An exotic atom with one τ⁻, one K⁻ and four π⁻ around a charge 8

One τ⁻, one K⁻ and four π⁻, with masses rounded to 13, 7/2 and 1, move in the continuum around a fixed point charge, with Coulomb forces alone: H = Σ (pᵢ²/(2mᵢ) − 8/rᵢ) + Σ 1/rᵢⱼ. The π⁻ are bosons. Bound the lowest energy E.

Final and intermediate bounds are rounded outwards (lower ones down, upper ones up). Gaps come from the printed bounds.

1. No repulsion. The 1s orbitals have exponents 104, 28 and 8 and energies −416, −112 and −32, so E ≥ −416 − 112 − 4·32 = −656.

2. Pair projections. By Cauchy–Schwarz, 1/rᵢⱼ is at least 1/⟨rᵢⱼ⟩ times the projector on both being in 1s. For 1s exponents a and b, ⟨r⟩ = 3/(2a) + 3/(2b) − (3a² + 7ab + 3b²)/(2(a + b)³). With lengths in units of 1/8:
τ⁻K⁻: ⟨r⟩ = 3/26 + 3/7 − (3·13² + 7·13·(7/2) + 3·(7/2)²)/(2·(33/2)³) ≤ 0.4480, and 8/0.4480 ≥ 17.85
τ⁻π⁻: ⟨r⟩ = 3/26 + 3/2 − (3·13² + 7·13 + 3·1²)/(2·14³) ≤ 1.506, and 8/1.506 ≥ 5.31
K⁻π⁻: ⟨r⟩ = 3/7 + 3/2 − (3·(7/2)² + 7·(7/2) + 3·1²)/(2·(9/2)³) ≤ 1.577, and 8/1.577 ≥ 5.07
π⁻π⁻: ⟨r⟩ = 35/16 ≤ 2.188, and 8/2.188 ≥ 3.65
Leaving 1s costs at least 312 for τ⁻, 84 for K⁻ and 24 for π⁻. The projectors commute, so it's enough to list the extra energy by how many of each species stay in 1s:
(1, 1, 4): 17.85 + 4·5.31 + 4·5.07 + 6·3.65 = 81.27
(1, 1, 3): 24 + 17.85 + 3·5.31 + 3·5.07 + 3·3.65 = 83.94
(1, 1, 2): 2·24 + 17.85 + 2·5.31 + 2·5.07 + 3.65 = 90.26
(1, 1, 1): 3·24 + 17.85 + 5.31 + 5.07 = 100.23
(1, 0, 4): 84 + 4·5.31 + 6·3.65 = 127.14
(0, 1, 4): 312 + 4·5.07 + 6·3.65 = 354.18
In all other cases the excitations alone cost more than the first row. The least is at (1, 1, 4), so E ≥ −656 + 81.27 ≥ −574.8.

3. A trial state. The orbital e^(−ar) has ⟨p²⟩ = a² and ⟨1/r⟩ = a, and repels e^(−br) by ab(a² + 3ab + b²)/(a + b)³. Use e^(−104r) for τ⁻, e^(−25r) for K⁻ and e^(−5r) for π⁻.
τ⁻: 104²/26 − 8·104 = −416
K⁻: 25²/7 − 8·25 ≤ −110.7
π⁻: 5²/2 − 8·5 = −27.5
τ⁻K⁻: ⟨1/r⟩ = 104·25·(104² + 3·104·25 + 25²)/129³ ≤ 23.31
τ⁻π⁻: ⟨1/r⟩ = 104·5·(104² + 3·104·5 + 5²)/109³ ≤ 4.98
K⁻π⁻: ⟨1/r⟩ = 25·5·(25² + 3·25·5 + 5²)/30³ ≤ 4.75
π⁻π⁻: ⟨1/r⟩ = 5·5/8 ≤ 3.13
E ≤ −416 − 110.7 − 4·27.5 + 23.31 + 4·4.98 + 4·4.75 + 6·3.13 ≤ −555.6.

Result: −574.8 ≤ E ≤ −555.6. The gap is 19.1% of the trial energy's rise above step 1, 100.4. The trial orbitals correspond to charges of about 8.00 for τ⁻, 7.14 for K⁻ and 5.00 for π⁻.

Second case. One τ⁻, one K⁻ and four π⁻, with masses rounded to 13, 7/2 and 1, move in the continuum around a fixed point charge, with Coulomb forces alone: H = Σ (pᵢ²/(2mᵢ) − 10/rᵢ) + Σ 1/rᵢⱼ.

1. No repulsion. The 1s orbitals have exponents 130, 35 and 10 and energies −650, −175 and −50, so E ≥ −650 − 175 − 4·50 = −1025.

2. Pair projections. With lengths in units of 1/10:
τ⁻K⁻: ⟨r⟩ = 3/26 + 3/7 − (3·13² + 7·13·(7/2) + 3·(7/2)²)/(2·(33/2)³) ≤ 0.4480, and 10/0.4480 ≥ 22.32
τ⁻π⁻: ⟨r⟩ = 3/26 + 3/2 − (3·13² + 7·13 + 3·1²)/(2·14³) ≤ 1.506, and 10/1.506 ≥ 6.64
K⁻π⁻: ⟨r⟩ = 3/7 + 3/2 − (3·(7/2)² + 7·(7/2) + 3·1²)/(2·(9/2)³) ≤ 1.577, and 10/1.577 ≥ 6.34
π⁻π⁻: ⟨r⟩ = 35/16 ≤ 2.188, and 10/2.188 ≥ 4.57
Leaving 1s costs at least 487.5 for τ⁻, 131.2 for K⁻ and 37.5 for π⁻.
(1, 1, 4): 22.32 + 4·6.64 + 4·6.34 + 6·4.57 = 101.66
(1, 1, 3): 37.5 + 22.32 + 3·6.64 + 3·6.34 + 3·4.57 = 112.47
(1, 1, 2): 2·37.5 + 22.32 + 2·6.64 + 2·6.34 + 4.57 = 127.85
(1, 0, 4): 131.2 + 4·6.64 + 6·4.57 = 185.18
(0, 1, 4): 487.5 + 4·6.34 + 6·4.57 = 540.28
In all other cases the excitations alone cost more than the first row. The least is at (1, 1, 4), so E ≥ −1025 + 101.66 ≥ −923.4.

3. A trial state. Use e^(−130r) for τ⁻, e^(−32r) for K⁻ and e^(−7r) for π⁻.
τ⁻: 130²/26 − 10·130 = −650
K⁻: 32²/7 − 10·32 ≤ −173.7
π⁻: 7²/2 − 10·7 = −45.5
τ⁻K⁻: ⟨1/r⟩ = 130·32·(130² + 3·130·32 + 32²)/162³ ≤ 29.75
τ⁻π⁻: ⟨1/r⟩ = 130·7·(130² + 3·130·7 + 7²)/137³ ≤ 6.97
K⁻π⁻: ⟨1/r⟩ = 32·7·(32² + 3·32·7 + 7²)/39³ ≤ 6.59
π⁻π⁻: ⟨1/r⟩ = 5·7/8 ≤ 4.38
E ≤ −650 − 173.7 − 4·45.5 + 29.75 + 4·6.97 + 4·6.59 + 6·4.38 ≤ −895.4.

Result: −923.4 ≤ E ≤ −895.4. The gap is 21.6% of the trial energy's rise above step 1, 129.6. The trial orbitals correspond to charges of about 10.0 for τ⁻, 9.14 for K⁻ and 7.00 for π⁻.

Third case. One τ⁻, one K⁻ and four π⁻, with masses rounded to 13, 7/2 and 1, move in the continuum around a fixed point charge, with Coulomb forces alone: H = Σ (pᵢ²/(2mᵢ) − 20/rᵢ) + Σ 1/rᵢⱼ.

1. No repulsion. The 1s orbitals have exponents 260, 70 and 20 and energies −2600, −700 and −200, so E ≥ −2600 − 700 − 4·200 = −4100.

2. Pair projections. With lengths in units of 1/20:
τ⁻K⁻: ⟨r⟩ = 3/26 + 3/7 − (3·13² + 7·13·(7/2) + 3·(7/2)²)/(2·(33/2)³) ≤ 0.4480, and 20/0.4480 ≥ 44.64
τ⁻π⁻: ⟨r⟩ = 3/26 + 3/2 − (3·13² + 7·13 + 3·1²)/(2·14³) ≤ 1.506, and 20/1.506 ≥ 13.28
K⁻π⁻: ⟨r⟩ = 3/7 + 3/2 − (3·(7/2)² + 7·(7/2) + 3·1²)/(2·(9/2)³) ≤ 1.577, and 20/1.577 ≥ 12.68
π⁻π⁻: ⟨r⟩ = 35/16 ≤ 2.188, and 20/2.188 ≥ 9.14
Leaving 1s costs at least 1950 for τ⁻, 525 for K⁻ and 150 for π⁻.
(1, 1, 4): 44.64 + 4·13.28 + 4·12.68 + 6·9.14 = 203.32
(1, 1, 3): 150 + 44.64 + 3·13.28 + 3·12.68 + 3·9.14 = 299.94
(1, 0, 4): 525 + 4·13.28 + 6·9.14 = 632.96
(0, 1, 4): 1950 + 4·12.68 + 6·9.14 = 2055.56
In all other cases the excitations alone cost more than the first row. The least is at (1, 1, 4), so E ≥ −4100 + 203.32 ≥ −3896.7.

3. A trial state. Use e^(−260r) for τ⁻, e^(−67r) for K⁻ and e^(−17r) for π⁻.
τ⁻: 260²/26 − 20·260 = −2600
K⁻: 67²/7 − 20·67 ≤ −698.7
π⁻: 17²/2 − 20·17 = −195.5
τ⁻K⁻: ⟨1/r⟩ = 260·67·(260² + 3·260·67 + 67²)/327³ ≤ 61.96
τ⁻π⁻: ⟨1/r⟩ = 260·17·(260² + 3·260·17 + 17²)/277³ ≤ 16.88
K⁻π⁻: ⟨1/r⟩ = 67·17·(67² + 3·67·17 + 17²)/84³ ≤ 15.75
π⁻π⁻: ⟨1/r⟩ = 5·17/8 ≤ 10.63
E ≤ −2600 − 698.7 − 4·195.5 + 61.96 + 4·16.88 + 4·15.75 + 6·10.63 ≤ −3824.4.

Result: −3896.7 ≤ E ≤ −3824.4. The gap is 26.2% of the trial energy's rise above step 1, 275.6. The trial orbitals correspond to charges of about 20.0 for τ⁻, 19.1 for K⁻ and 17.0 for π⁻.